The transverse-field Ising model on a 7-site fragment of the face-centred cubic lattice, at Γ = 1

With Pauli matrices on 7 sites, H = C − Γ Σ Xᵢ and C = Σ J ZᵢZⱼ over 7 bonds:
J = 1 on 1–2, 2–3, 3–7, 4–5, 4–6, 5–7, 6–7
Bound the lowest energy E₀.

Bounds are rounded outwards (lower ones down, upper ones up), and the values g(b) are rounded down before they are summed. Errors come from the printed bounds.

C is least, −7, in 2 configurations, such as {1,3,5,6} down. So −7 − 7×1 = −14 ≤ E₀ ≤ −7. Give each site half of its bonds' energy, of size at most ½Σ|J|. Xᵢ anticommutes with that, so E₀ ≥ −√(1² + 0.5²) − 5×√(1² + 1²) − √(1² + 1.5²) ≥ −9.992.

No off-diagonal element is positive, so E₀ ≥ min Hψ/ψ over configurations, for any ψ > 0 (Barta). Take ψ = r^(C/2) with r = 0.65. If flipping site i raises C by 2bᵢ, then Hψ/ψ = Σ g(bᵢ) with g(b) = −b/2 − 0.65ᵇ, which is at least −1.775 at b = 3, −1.423 at 2, −1.15 at 1, −1 at 0, −1.039 at −1, −1.367 at −2, −2.142 at −3. The worst configuration at each value of C:
C | configurations | down spins of the worst | Hψ/ψ
−7 | 2 | {1,3,5,6} | g(3) + 5g(2) + g(1) ≥ −10.04
−5 | 6 | {3,5,6} | g(3) + 4g(2) + g(0) + g(−1) ≥ −9.506
−3 | 18 | {1,2,3,5,6} | g(3) + 3g(2) + g(0) + g(−1) + g(−2) ≥ −9.45
−1 | 38 | {5,6} | 3g(2) + g(1) + g(−1) + 2g(−2) ≥ −9.192
1 | 38 | {1,3} | 2g(2) + g(1) + g(−1) + 3g(−2) ≥ −9.136
3 | 18 | {2} | g(2) + g(1) + g(0) + 3g(−2) + g(−3) ≥ −9.816
5 | 6 | {1} | g(1) + g(0) + 4g(−2) + g(−3) ≥ −9.76
7 | 2 | {} | g(−1) + 5g(−2) + g(−3) ≥ −10.016
So Barta's bound is E₀ ≥ −10.04.

The eigenvector certifies −9.10722 ≤ E₀ ≤ −9.10721. It has mean X ≈ 0.64, and weight ≈ 0.42 on the 2 minima of C. Optimized Barta and Rayleigh bounds, with sizes counted after symmetry, and errors from that upper end relative to the 2.10721 that it gains below −7:
  log ψ ∝ C (1 parameter): −10.034 (44%) and −8.958 (7.1%)
  a weight per bond (5 parameters): −9.959 (40%) and −8.968 (6.6%)
  + ZᵢZⱼ at distance 2 (10 parameters): −9.349 (11%) and −9.077 (1.4%)
  + all ZᵢZⱼ (16 parameters): −9.244 (6.5%) and −9.097 (0.48%)
  + any function of each bᵢ (17 parameters): −9.209 (4.8%) and −9.1001 (0.34%)
Minimizing ⟨H⟩ subject only to ⟨O†O⟩ ≥ 0 needs no enumeration. It gives −9.317 (10%; 54 moments) with O spanned by 1 and single Paulis, −9.317 (10%; 83 moments) with bond ZZ too and −9.124 (0.80%; 317 moments, 0.1 s) with all bond strings.

The two simple lower bounds at other fields, each retuned:
Γ | anticommutation ≥ | r | Barta ≥ | E₀ ≤
0.25 | −7.24 | 0.38 | −7.29 | −7.12
3 | −22.21 | 0.8495 | −22.22 | −21.60
10 | −70.38 | 0.9513 | −70.38 | −70.17